The 1sσ level of BH⁵⁺ at R = 0.6 bohr

An electron in ℝ³ has H = −½Δ − 5/r_A − 1/r_B in atomic units, with A and B fixed 0.6 apart. In ξ = (r_A+r_B)/0.6 and η = (r_B−r_A)/0.6, 1sσ has axial angular momentum m = 0, no node in ξ and no node in η. We enclose the 1sσ eigenvalue E.

Bounds are rounded outwards (lower ones down, upper ones up). Gaps and percentages come from the printed numbers, unless stated otherwise.

At R = 0 the level is the 1s state of charge 6, at −18. At large R, 1sσ becomes A's n = 1 parabolic state with n₁ = 0, n₂ = 0, at −25/2. The multipole series −25/2 − 1/R estimates −14.167, without proof.

With E = −(50/9)p², 2r_Ar_B(H−E) splits into
X = −∂(ξ²−1)∂ + p²(ξ²−1) − 3.6ξ on ξ > 1 and Y = −∂(1−η²)∂ + p²(1−η²) − 2.4η on |η| < 1.
Let α be X's lowest eigenvalue, and β Y's lowest. Both grow with p, and they cancel at the p of 1sσ. So any p and λ with α ≥ λ ≥ −β prove E ≥ −(50/9)p², and the reverse inequalities prove the reverse.

For a lower bound take p = 1.615 and λ = −0.5, and put ν = 3.6/2p = 360/323 and x = 3.23(ξ−1). Expand in Laguerre functions, f = e^(−x/2) Σ cₖLₖ(x). X is the diagonal 6.46(k+1/2) − ν(ν−1) − 3.6, plus D†D with D = x d/dx + x/2 − 37/323. D†D is a sum of squares that link neighbouring k. Dropping the squares that reach k ≥ 2 can only lower X + 0.5. It leaves a diagonal tail ≥ 12.9 and this form, exact in the proof and rounded here:
0.002327c₀² + 6.462c₁² + (0.1146c₀ + c₁)².
Gaussian elimination, here and below on the exact form, gives the pivots 0.0154 (c₀), 6.61 (c₁). Each negative one counts an eigenvalue under λ, and with no negative pivot, α ≥ −0.5.

On series Σ (2l+1)uₗPₗ(η) of Legendre polynomials, Y − 0.5 has the form Σ [(2l+1)(l²+l−2.9)uₗ² + 2.4(l+1)(uₗ−uₗ₊₁)² + 2.608225(l+1)(l+2)(uₗ−uₗ₊₂)²/(2l+3)]. Dropping the squares that reach l ≥ 4 leaves a tail ≥ 17.1 and this symmetric 4×4 band matrix:
l | diagonal | to l+1 | to l+2 | pivot
0 | 1.239 | −2.4 | −1.739 | 1.24
1 | 7.630 | −4.8 | −3.130 | 2.98
2 | 29.24 | −7.2 | – | 4.41
3 | 74.03 | – | – | 14.3
With no negative pivot, β ≥ 0.5 and E ≥ −(50/9)(1.615)² ≥ −14.50.

For an upper bound keep every square, but set the coefficients with k ≥ 2 or l ≥ 4 to zero, which can only raise α and β. At p = 1.59, λ = −0.55 and ν = 60/53, X + 0.55 gives
−0.01952c₀² + 6.340c₁² + (0.1321c₀ + c₁)² + (−0.8679c₁)²,
which is about −0.0021 at (c₀, c₁) = (1, 0), so α < −0.55. Y − 0.55 gives Σ [(2l+1)(l²+l−2.95)uₗ² + 2.4(l+1)(uₗ−uₗ₊₁)² + 2.5281(l+1)(l+2)(uₗ−uₗ₊₂)²/(2l+3)], which is about −6.0 at (u₀, u₁, u₂, u₃) = (24, 10, 3, 1). So β < 0.55 and E < −14.04.

Keeping N Laguerre and L Legendre terms, and tuning p, gives these bounds on E. The spreads are the distances between the two bounds on α, and on β, at the true p.
N | L | α spread | β spread | lower | upper | gap/(−E) | time
0 | 0 | – | – | −46.2 | none | – | 6 ms
2 | 2 | 0.0002 | 2 | −29.3 | −13.0 | 115% | 9 ms
2 | 4 | 0.0002 | 0.05 | −14.39 | −14.17 | 1.6% | 8 ms
2 | 6 | 0.0002 | 8×10⁻⁵ | −14.1796 | −14.1783 | 0.0092% | 7 ms
3 | 8 | 8×10⁻⁶ | 3×10⁻⁸ | −14.178540 | −14.178505 | 0.00025% | 7 ms
4 | 8 | 5×10⁻⁷ | 3×10⁻⁸ | −14.1785153 | −14.1785129 | 1.7×10⁻⁵% | 7 ms
5 | 8 | 5×10⁻⁸ | 3×10⁻⁸ | −14.17851376 | −14.17851344 | 2.3×10⁻⁶% | 6 ms
The first row, with no squares, solves 2p + 1.8/p − 3.24/p² = 6. With long cuts but one whole group of squares omitted, the bound is −24.7 without p²(1−η²) (74% too low), −19.9 without 2.4(1−η) (40% too low) and −14.236 without D†D (0.41% too low). The estimate −14.167 was 0.081% too high.

Uncertified, the eigenfunctions of X and Y for 1sσ have ⟨ξ⟩ = 1.323, ⟨ξ²⟩ = 1.854, ⟨η⟩ = 0.649 and ⟨η²⟩ = 0.540. So ⟨1/r_A⟩ = (10/3)(1.323 + 0.649)/(1.854 − 0.540) = 5.00, ⟨1/r_B⟩ = (10/3)(1.323 − 0.649)/(1.854 − 0.540) = 1.71. Their unrounded values give ⟨−½Δ⟩ = 12.5 and, by the virial theorem, dE/dR = 2.7.

Changing the number of η nodes from 0, cuts that reach a gap of 0.01% before rounding give:
level | ξ, η nodes | p | N | L | E
1sσ | 0, 0 | 1.6 | 2 | 6 | [−14.180, −14.178]
2pσ | 0, 1 | 0.94 | 3 | 6 | [−4.8991, −4.8990]
3dσ | 0, 2 | 0.61 | 3 | 6 | [−2.0540, −2.0539]
4fσ | 0, 3 | 0.45 | 4 | 7 | [−1.1317, −1.1316]
5gσ | 0, 4 | 0.36 | 5 | 7 | [−0.72153, −0.72150]